Bounding H² instead of H: the XY model in a field on a single bond

Each site has a spin ½ with Pauli matrices X, Y, Z, and a string is a product of these. Enclose the lowest eigenvalue E₀ of
  (a) H = −2X₁X₂ − 3Y₁Y₂ − 3Z₁ − 3Z₂
  (b) H = 2X₁X₂ + Y₁Y₂ − 3Z₁ − 3Z₂
  (c) H = −3X₁X₂ + Y₁Y₂ − 5Z₁ − 5Z₂
  (d) H = −4X₁X₂ − 3Y₁Y₂ − 4Z₁ − 4Z₂

Bounds are rounded outwards (lower ones down, upper ones up). Percentages come from the rounded numbers as printed.

(a) A sum Σ aP of mutually anticommuting strings squares to Σ a², so it is at least −√(Σ a²). Splitting the terms into such groups,
  −3Z₁ − 2X₁X₂ ≥ −√(9 + 4) = −√13
  −3Z₂ − 3Y₁Y₂ ≥ −√(9 + 9) = −3√2
and E₀ ≥ −3√2 − √13 ≥ −7.8482.

In H², only commuting pairs leave cross terms:
  2(−2X₁X₂)(−3Y₁Y₂) = −12Z₁Z₂
  2(−3Z₁)(−3Z₂) = 18Z₁Z₂
So H² = 31 + 6Z₁Z₂.

Grouping again,
  6Z₁Z₂ ≤ 6
Thus H² ≤ 37 and E₀ ≥ −√37 ≥ −6.0828.

For an upper bound, start from the state with Z₁ = Z₂ = 1. With c = cos θ and s = sin θ, U = exp(iθG/2) has U†PU = cP + i·sPG if P anticommutes with G. Apply U for
  G = X₁Y₂, c₁ = 40/41, s₁ = 9/41
Only products of the fixed strings have nonzero means in the starting state, so ⟨X₁X₂⟩ = −s₁ = −9/41, ⟨Y₁Y₂⟩ = s₁ = 9/41, ⟨Z₁⟩ = ⟨Z₂⟩ = c₁ = 40/41. This gives ⟨H⟩ = −2·(−9/41) − 3·(9/41) − 3·(40/41) − 3·(40/41) = −249/41 ≤ −6.0731.

Hence −6.0828 ≤ E₀ ≤ −6.0731, a gap of 0.16% of the trial energy's depth below the spectrum's mean (at 0). Numerically (uncertified) E₀ ≈ −6.08276, so the upper bound has all of the slack, but for rounding.

(b) Grouping the terms,
  −3Z₁ + 2X₁X₂ ≥ −√(9 + 4) = −√13
  −3Z₂ + Y₁Y₂ ≥ −√(9 + 1) = −√10
and E₀ ≥ −√10 − √13 ≥ −6.7679.

The cross terms are
  2(2X₁X₂)(Y₁Y₂) = −4Z₁Z₂
  2(−3Z₁)(−3Z₂) = 18Z₁Z₂
So H² = 23 + 14Z₁Z₂.

Grouping again,
  14Z₁Z₂ ≤ 14
Thus H² ≤ 37 and E₀ ≥ −√37 ≥ −6.0828.

For an upper bound, start from the state with Z₁ = Z₂ = 1. Apply U for
  G = X₁Y₂, c₁ = 40/41, s₁ = 9/41
Then ⟨X₁X₂⟩ = −s₁ = −9/41, ⟨Y₁Y₂⟩ = s₁ = 9/41, ⟨Z₁⟩ = ⟨Z₂⟩ = c₁ = 40/41. This gives ⟨H⟩ = 2·(−9/41) + 9/41 − 3·(40/41) − 3·(40/41) = −249/41 ≤ −6.0731.

Hence −6.0828 ≤ E₀ ≤ −6.0731, a gap of 0.16% of the trial energy's depth below the spectrum's mean (at 0). Numerically E₀ ≈ −6.08276, so the upper bound has all of the slack, but for rounding.

(c) Grouping the terms,
  −5Z₁ − 3X₁X₂ ≥ −√(25 + 9) = −√34
  −5Z₂ + Y₁Y₂ ≥ −√(25 + 1) = −√26
and E₀ ≥ −√26 − √34 ≥ −10.9300.

The cross terms are
  2(−3X₁X₂)(Y₁Y₂) = 6Z₁Z₂
  2(−5Z₁)(−5Z₂) = 50Z₁Z₂
So H² = 60 + 56Z₁Z₂.

Grouping again,
  56Z₁Z₂ ≤ 56
Thus H² ≤ 116 and E₀ ≥ −2√29 ≥ −10.7704.

For an upper bound, take the state (unnormalized, with Z = 1 on ↑):
  5|↑↑⟩ + |↓↓⟩ on sites 1 and 2, with ⟨Z₁⟩ = ⟨Z₂⟩ = 12/13, ⟨X₁X₂⟩ = 5/13, ⟨Y₁Y₂⟩ = −5/13
This gives ⟨H⟩ = −3·(5/13) − 5/13 − 5·(12/13) − 5·(12/13) = −140/13 ≤ −10.7692.

Hence −10.7704 ≤ E₀ ≤ −10.7692, a gap of 0.011% of the trial energy's depth below the spectrum's mean (at 0). Numerically E₀ ≈ −10.77033, so the upper bound has all of the slack, but for rounding.

(d) Grouping the terms,
  −4Z₁ − 4X₁X₂ ≥ −√(16 + 16) = −4√2
  −4Z₂ − 3Y₁Y₂ ≥ −√(16 + 9) = −5
and E₀ ≥ −5 − 4√2 ≥ −10.6569.

The cross terms are
  2(−4X₁X₂)(−3Y₁Y₂) = −24Z₁Z₂
  2(−4Z₁)(−4Z₂) = 32Z₁Z₂
So H² = 57 + 8Z₁Z₂.

Grouping again,
  8Z₁Z₂ ≤ 8
Thus H² ≤ 65 and E₀ ≥ −√65 ≥ −8.0623.

For an upper bound, take the state:
  |↑↑⟩ on sites 1 and 2, with ⟨Z₁⟩ = ⟨Z₂⟩ = 1, ⟨X₁X₂⟩ = ⟨Y₁Y₂⟩ = 0
This gives ⟨H⟩ = −4 − 4 = −8.

Hence −8.0623 ≤ E₀ ≤ −8, a gap of 0.78% of the trial energy's depth below the spectrum's mean (at 0). Numerically E₀ ≈ −8.06226, so the upper bound has all of the slack, but for rounding.